Building Bazley's bound for ¹Σg⁺, ³Σu⁺ and ¹Σu⁺ in He₂H₂⁴⁺ (line, R = 0.8 bohr)

Two electrons move in the continuum around fixed nuclei: H(1), He(1), He(2) and H(2) lie on a line in that order, with spacing R, where R = 0.8. In atomic units Ĥ = h₁ + h₂ + 1/r₁₂, with h = −∇²/2 − 1/r_H(1) − 2/r_He(1) − 2/r_He(2) − 1/r_H(2). Energies omit the nuclear repulsion, 2·2/0.8 + 4/0.8 + 2·2/1.6 + 1/2.4 ≈ 12.917. The point group is D∞h, of whose rotations about the z axis only multiples of 45° are used to sort the states. In each of the sectors ¹Σg⁺ (totally symmetric), ³Σu⁺ (transforming like z) and ¹Σu⁺, the levels are E₀ ≤ E₁ ≤ …, with each multiplet counted once. Which configurations carry the lower bound on E₀?

Bounds are rounded outwards (lower ones down, upper ones up). Gaps and percentages come from the printed numbers.

The states of h below −0.84 are counted by the eigenvalues above 1 of its Birman–Schwinger kernel. Expanding that in 2024 Sturmians, with a bound on the rest, shows that eigenvalue number 31 is at most 0.978, so there are only 30: 6×σg + 4×σu + 4×πu + 2×πg + 2×δg + δu + φu. Gaussian orbitals |i⟩ approximate those, and σu + 2×σg + πg + πu more, marked °, allow for correlation. Bounds on their residuals prove h ≥ Σ eᵢ|i⟩⟨i| − 0.84(1 − P), where P projects on all 37. These are the main ones used below, with their radius about the centre of charge, their mean inverse distance from each kind of centre (which shows where they sit) and their e:

orbital | √⟨r²⟩ | ⟨1/r_H(1)⟩ | ⟨1/r_He(1)⟩ | e
1σg | 0.703 | 0.90 | 1.93 | −6.628
1σu | 1.05 | 1.10 | 1.46 | −4.606
1πu | 1.33 | 0.67 | 0.92 | −3.082
2σg | 1.64 | 0.93 | 0.88 | −2.939
3σg | 1.8 | 0.67 | 0.70 | −2.236
2σu | 2.2 | 0.64 | 0.78 | −2.085
4σg | 3.3 | 0.42 | 0.44 | −1.447
3σu | 3.0 | 0.51 | 0.46 | −1.267
4σu | 3.9 | 0.35 | 0.39 | −1.132
6σg | 5.4 | 0.25 | 0.27 | −0.874
5σu° | 2.1 | 1.10 | 1.58 | −0.567
7σg° | 2.2 | 0.91 | 1.08 | −0.503
8σg° | 2.4 | 0.75 | 1.41 | 0.029

Without repulsion a configuration has its bare energy, the sum of its e. A state with an electron outside P is only known to lie above −6.628 − 0.84 = −7.468, a ceiling on every bound from these orbitals. Bazley's projection restores part of the repulsion: by Cauchy–Schwarz, 1/r₁₂ is at least the operator that is (Q r₁₂ Q)⁻¹ on a set Q of configurations and 0 elsewhere, so that replacement lowers every level. A bound is set either by an eigenvalue of the matrix inside Q or by something left outside. Q starts from the lowest configuration. Each later step adds the lowest one outside if that holds the bound down, and otherwise the one that gains most at that step. The first few give a certificate: with their bare energies D on a diagonal and a rounded matrix M ≥ Q r₁₂ Q, completing squares in D + M⁻¹ − x leaves as many negative ones as there are eigenvalues below x. That is done with the exact M⁻¹ and shown rounded, without terms under 0.0005, and rounding M and x can leave it a little below the table's row for the same configurations. The conclusions use each table's last row, and not these short certificates.

¹Σg⁺ has 8·9/2 (σg⊗σg) + 5·6/2 (σu⊗σu) + 5·6/2 (πu⊗πu) + 3·4/2 (πg⊗πg) + 2·3/2 (δg⊗δg) + 1·2/2 (δu⊗δu) + 1·2/2 (φu⊗φu) = 77 configurations. From above, 256 correlated Gaussians give −11.8917, which leaves 1.3643 to recover from bare (1σg)².

added to Q | its bare energy | bound set by | E₀ ≥ | recovered
(1σg)² | −6.628 − 6.628 = −13.256 | Q's matrix | −12.147 | 81.3%
1σg 2σg | −6.628 − 2.939 = −9.567 | Q's matrix | −12.105 | 84.4%
(1σu)² | −4.606 − 4.606 = −9.212 | Q's matrix | −12.081 | 86.1%
1σg 8σg° | −6.628 + 0.029 = −6.599 | Q's matrix | −12.070 | 86.9%
1σg 4σg | −6.628 − 1.447 = −8.075 | Q's matrix | −12.059 | 87.7%
1σg 6σg | −6.628 − 0.874 = −7.502 | Q's matrix | −12.049 | 88.5%
(1πu)² | −3.082 − 3.082 = −6.164 | Q's matrix | −12.041 | 89.1%
all 77 |  | Q's matrix | −11.971 | 94.2%

For the first three, with x = −12.084:

rows of M | rows of M⁻¹, to four decimals | diagonal of D + M⁻¹ − x
0.903  −0.258  0.206 | 1.1884  0.1638  −0.1497 | 0.0164
−0.258  1.613  −0.283 | 0.1638  0.6667  0.1168 | 3.1837
0.206  −0.283  1.326 | −0.1497  0.1168  0.8023 | 3.6743

The quadratic form is about 3.674(v₃ − 0.041v₁ + 0.032v₂)² + 3.180(v₂ + 0.053v₁)² + 0.0013v₁². Outside Q nothing is below 1σg 3σg at −8.864, so E₀ ≥ −12.084, against the table's −12.081.

³Σu⁺ has 8·5 (σg⊗σu) + 5·3 (πu⊗πg) + 2·1 (δg⊗δu) = 57 configurations. From above, 256 correlated Gaussians give −10.4021, which leaves 0.8319 to recover from bare 1σg 1σu.

added to Q | its bare energy | bound set by | E₀ ≥ | recovered
1σg 1σu | −6.628 − 4.606 = −11.234 | Q's matrix | −10.497 | 88.6%
1σu 2σg | −4.606 − 2.939 = −7.545 | Q's matrix | −10.470 | 91.8%
1σg 2σu | −6.628 − 2.085 = −8.713 | Q's matrix | −10.459 | 93.2%
1σu 4σg | −4.606 − 1.447 = −6.053 | Q's matrix | −10.456 | 93.5%
1σu 8σg° | −4.606 + 0.029 = −4.577 | Q's matrix | −10.452 | 94.0%
1σu 6σg | −4.606 − 0.874 = −5.480 | Q's matrix | −10.449 | 94.4%
2σg 2σu | −2.939 − 2.085 = −5.024 | Q's matrix | −10.446 | 94.7%
all 57 |  | Q's matrix | −10.422 | 97.6%

For the first three, with x = −10.46:

rows of M | rows of M⁻¹, to four decimals | diagonal of D + M⁻¹ − x
1.357  −0.337  −0.250 | 0.7818  0.1228  0.0782 | 0.0078
−0.337  1.996  0.234 | 0.1228  0.5268  −0.0434 | 3.4418
−0.250  0.234  2.133 | 0.0782  −0.0434  0.4827 | 2.2297

The quadratic form is about 3.442(v₂ + 0.036v₁ − 0.013v₃)² + 2.229(v₃ + 0.036v₁)² + 0.0006v₁². Outside Q nothing is below 1σg 3σu at −7.895, so E₀ ≥ −10.46, against the table's −10.459.

¹Σu⁺ has 8·5 (σg⊗σu) + 5·3 (πu⊗πg) + 2·1 (δg⊗δu) = 57 configurations. From above, 256 correlated Gaussians give −9.9296, which leaves 1.3044 to recover from bare 1σg 1σu.

added to Q | its bare energy | bound set by | E₀ ≥ | recovered
1σg 1σu | −6.628 − 4.606 = −11.234 | Q's matrix | −10.174 | 81.3%
1σg 2σu | −6.628 − 2.085 = −8.713 | Q's matrix | −10.131 | 84.6%
1σg 5σu° | −6.628 − 0.567 = −7.195 | Q's matrix | −10.116 | 85.7%
1σg 4σu | −6.628 − 1.132 = −7.760 | Q's matrix | −10.101 | 86.9%
1σu 3σg | −4.606 − 2.236 = −6.842 | Q's matrix | −10.089 | 87.8%
1σu 7σg° | −4.606 − 0.503 = −5.109 | Q's matrix | −10.080 | 88.5%
1σg 3σu | −6.628 − 1.267 = −7.895 | Q's matrix | −10.073 | 89.0%
all 57 |  | Q's matrix | −10.023 | 92.8%

For the first three, with x = −10.117:

rows of M | rows of M⁻¹, to four decimals | diagonal of D + M⁻¹ − x
0.944  −0.325  −0.118 | 1.1405  0.1941  0.1145 | 0.0235
−0.325  2.108  −0.337 | 0.1941  0.5225  0.1140 | 1.9265
−0.118  −0.337  1.746 | 0.1145  0.1140  0.6025 | 3.5245

The quadratic form is about 3.524(v₃ + 0.033v₁ + 0.032v₂)² + 1.923(v₂ + 0.099v₁)² + 0.0009v₁². Outside Q nothing is below 1σg 3σu at −7.895, so E₀ ≥ −10.117, against the table's −10.116.

Taking out of the full Q every configuration with an orbital of one symmetry lowers the bounds by:

orbitals | ¹Σg⁺ | ³Σu⁺ | ¹Σu⁺
σg | 1.285 (to bare (1σg)²) | 0.812 (to bare 1σg 1σu) | 1.211 (to bare 1σg 1σu)
σu | 0.055 | 0.812 (to bare 1σg 1σu) | 1.211 (to bare 1σg 1σu)
πu | 0.033 | 0.007 | 0.029
πg | 0.004 | 0.007 | 0.029
δg | under 0.001 | under 0.001 | under 0.001
δu | under 0.001 | under 0.001 | under 0.001
φu | under 0.001 | unused | unused

The full bounds took 44 s. In the vector that attains each (uncertified), the slack comes from the projected repulsion and from replacing h by e. Those two parts reach from the unrounded bound up to that vector's own true energy, and so need not add up to the gap to the Gaussians' upper bound. That gap is also given relative to the ionization energy (the ion's ground energy, from a separate trial function, less this level's upper bound: −6.626 + 11.891 = 5.265 for ¹Σg⁺, −6.626 + 10.402 = 3.776 for ³Σu⁺, −6.626 + 9.929 = 3.303 for ¹Σu⁺).

sector | leading weights | true − projected repulsion | ⟨h₁ + h₂⟩ − bare | gap
¹Σg⁺ | (1σg)² 0.986, 1σg 2σg 0.0064, (1σu)² 0.0037 | 1.3115 − 1.2266 = 0.0849 | 0.0064 | 0.0793 (1.5%)
³Σu⁺ | 1σg 1σu 0.994, 1σg 2σu 0.0025, 1σu 2σg 0.0022 | 0.8090 − 0.7923 = 0.0167 | 0.0050 | 0.0199 (0.53%)
¹Σu⁺ | 1σg 1σu 0.976, 1σg 2σu 0.017, 1σg 5σu° 0.0020 | 1.2427 − 1.1395 = 0.1032 | 0.0095 | 0.0934 (2.8%)